Is there a complete gap above band 6 of a rectangular lattice with plane group p2mm?

An atom in the infinite continuum has H = −∇² + V with

V = 4 cos x cos y − 2.5 cos 2x cos y.

The coordinates are the phases bᵢ·r of the cell's reciprocal basis, so ∇² = ∂x² + 1.5∂y², with energies in units of ħ²b₁²/2m. Reciprocal vectors G = (h, j) have integer entries, and |G|² = h² + 1.5j². Bound Δ = min E₇(k) − max E₆(k), over the whole Brillouin zone of the primitive cell.

Bounds are rounded outwards (lower ones down, upper ones up), and squared distances are rounded up. Percentages and bounds on Δ come from the printed numbers, unless marked “before rounding” or “by slope”.

Term by term, V ≥ v = −(4×1 + 2.5×1) = −6.5. Treated as separate oscillators (uncertified), the wells give Δ ≈ 0.16.

well at (in units of π) | per primitive cell | V | curvatures κ | quanta √(2κ) | lowest level
(1, 0) | 1 | −6.50 | 9.75, 14.0 | 4.42, 5.29 | −1.65
(0.37, 1) | 2 | −3.30 | 4.95, 8.40 | 3.15, 4.10 | 0.33

Symmetry and time reversal leave 1/4 of the zone, a quadrilateral with corners Γ = (0, 0), X = (1/2, 0), Y = (0, 1/2) and S = (1/2, 1/2), where |k|² ≤ 5/8. Plane waves up to a cutoff give upper bounds. On the rest H(k) ≥ d(G) = (|G| − |k|max)² − 6.5. If every d exceeds 2.7, subtracting Σ V|G⟩⟨G|V/(d − 2.7) over them (Schur) gives a lower matrix, whose levels below 2.7 are lower bounds at every k. Where a coarse search puts the edges, the two matrices give:

G² up to | waves | least d | E₆ at S | E₇ at Γ
4 | 11 | (√5.5 − 0.791)² − 6.5 ≈ −4.1 | ≤ 2.572, no lower bound | ≤ 2.501, no lower bound
9 | 23 | (√10 − 0.791)² − 6.5 ≈ −0.9 | ≤ 2.200, no lower bound | ≤ 2.240, no lower bound
17.5 | 51 | (√22 − 0.791)² − 6.5 ≈ 8.7 | [1.935, 1.983] | [2.1132, 2.1221]
38.5 | 103 | (√40 − 0.791)² − 6.5 ≈ 24.1 | [1.96071, 1.96093] | [2.119040, 2.119085]
70 | 181 | (√73 − 0.791)² − 6.5 ≈ 53.6 | [1.960771, 1.960772] | [2.119058, 2.119059]

With 181 waves, the symmetry points and corners show that Δ ≤ 2.12 − 1.96 = 0.16:

k | levels for V = 0 | lower bands, roughly | E₆ | E₇
Γ | 0, 1 (×2), 3/2 (×2), 5/2 (×4) | −2.23, −0.78, 0.09, 0.93, 1.57 | [1.801, 1.802] | [2.119, 2.120]
X | 1/4 (×2), 7/4 (×4), 9/4 (×2) | −2.23, −0.80, 0.14, 1.00, 1.35 | [1.474, 1.475] | [2.380, 2.381]
Y | 3/8 (×2), 11/8 (×4), 27/8 (×2) | −2.23, −0.79, 0.15, 1.02, 1.22 | [1.274, 1.275] | [2.595, 2.596]
S | 5/8 (×4), 21/8 (×4) | −2.23, −0.78, 0.04, 0.94, 1.28 | [1.960, 1.961] | [2.198, 2.199]

In between, use that H(k) − |k|² is affine in k. Cut the domain into six cells and freeze the six lowest states of each centre. Their top Ritz value is at least E₆ and convex in k, so the corners prove E₆ ≤ 2.067:

corners | top Ritz value there
Γ, Y, (1/4, 1/4) | 2.028, 1.381, 1.803
Γ, X, (1/4, 1/4) | 1.943, 1.554, 1.911
(1/4, 1/4), Y, (1/4, 1/2) | 1.846, 1.286, 1.610
(1/4, 1/4), (1/4, 1/2), S | 1.806, 1.630, 2.059
(1/4, 1/4), X, (1/2, 1/4) | 1.923, 1.586, 1.771
(1/4, 1/4), (1/2, 1/4), S | 1.826, 1.819, 2.067

For E₇, cut the domain afresh, and in each cell add to the lower matrix a large multiple of the projector on the centre's six lowest states. That has rank six, so the least eigenvalue μ is still at most E₇. For any point c, μ − |k − c|² is concave in k, so its least value at the corners bounds the whole cell. With rounded entries this gives E₇ ≥ 1.993:

corners | μ there | c | squared distance to c | least difference
Γ, (0, 1/4), (1/4, 1/4) | 2.033, 2.304, 2.155 | (0.03, 0.03) | 0.003, 0.074, 0.121 | 2.030
Γ, (1/4, 0), (1/4, 1/4) | 2.022, 2.240, 2.159 | (0.02, 0.02) | 0.001, 0.054, 0.133 | 2.021
(0, 1/4), Y, (1/4, 1/4) | 2.317, 2.575, 2.080 | (1/4, 1/4) | 0.063, 0.157, 0 | 2.080
(1/4, 0), X, (1/4, 1/4) | 2.245, 2.334, 2.041 | (1/4, 1/4) | 0.094, 0.157, 0 | 2.041
(1/4, 1/4), Y, S | 2.131, 2.506, 2.020 | (0.46, 0.46) | 0.111, 0.214, 0.004 | 2.016
(1/4, 1/4), X, S | 2.076, 2.238, 2.011 | (0.47, 0.4) | 0.083, 0.241, 0.016 | 1.993

Conversely, E₆ ≥ 1.96077135 at S and E₇ ≤ 2.11905856 at Γ, so Δ ≤ 0.15828721. The slack is the distance to that, as a share of its size. Now bisect the worst cell repeatedly, each half keeping its parent's bound if that is better. Here the corner values and distances aren't rounded. For comparison, the last column uses only that √(E + 6.5) has slope at most 1 in k, with at least as many cells.

cells | max E₆ ≤ | min E₇ ≥ | Δ ≥ | slack | time | Δ ≥, by slope
2 + 2 | 2.265 | 1.758 | −0.507 | 420% | 50 ms | −4.545
6 + 6 | 2.067 | 1.995 | −0.072 | 145% | 0.2 s | −2.552
24 + 24 | 1.963 | 2.110 | 0.147 | 7.1% | 0.9 s | −1.079
100 + 100 | 1.96077154 | 2.11905853 | 0.15828699 | 0.00014% | 3.9 s | −0.290

So 0.15828699 ≤ Δ ≤ 0.15828721, and the gap is complete. Before rounding, the cutoff's uncertainty in the two levels behind the upper bound makes up nearly all of this interval. Discarding the cells whose bounds rule them out puts the maximum within 0.00039 of S and the minimum within 0.00013 of Γ, up to symmetry, so the gap is indirect. The oscillator estimate is about 1.0 times the gap.

The same proof at other depths gives:

V scaled by | max E₆ | min E₇ | Δ
0.25 | [2.565, 2.566] | [2.041, 2.042] | [−0.525, −0.523]
0.5 | [2.443, 2.444] | [2.093, 2.094] | [−0.351, −0.349]
0.75 | [2.252, 2.254] | [2.197, 2.198] | [−0.057, −0.054]
1 | [1.96077135, 1.96077154] | [2.11905853, 2.11905856] | [0.15828699, 0.15828721]

The gap opens between 0.75 and 1 times this depth.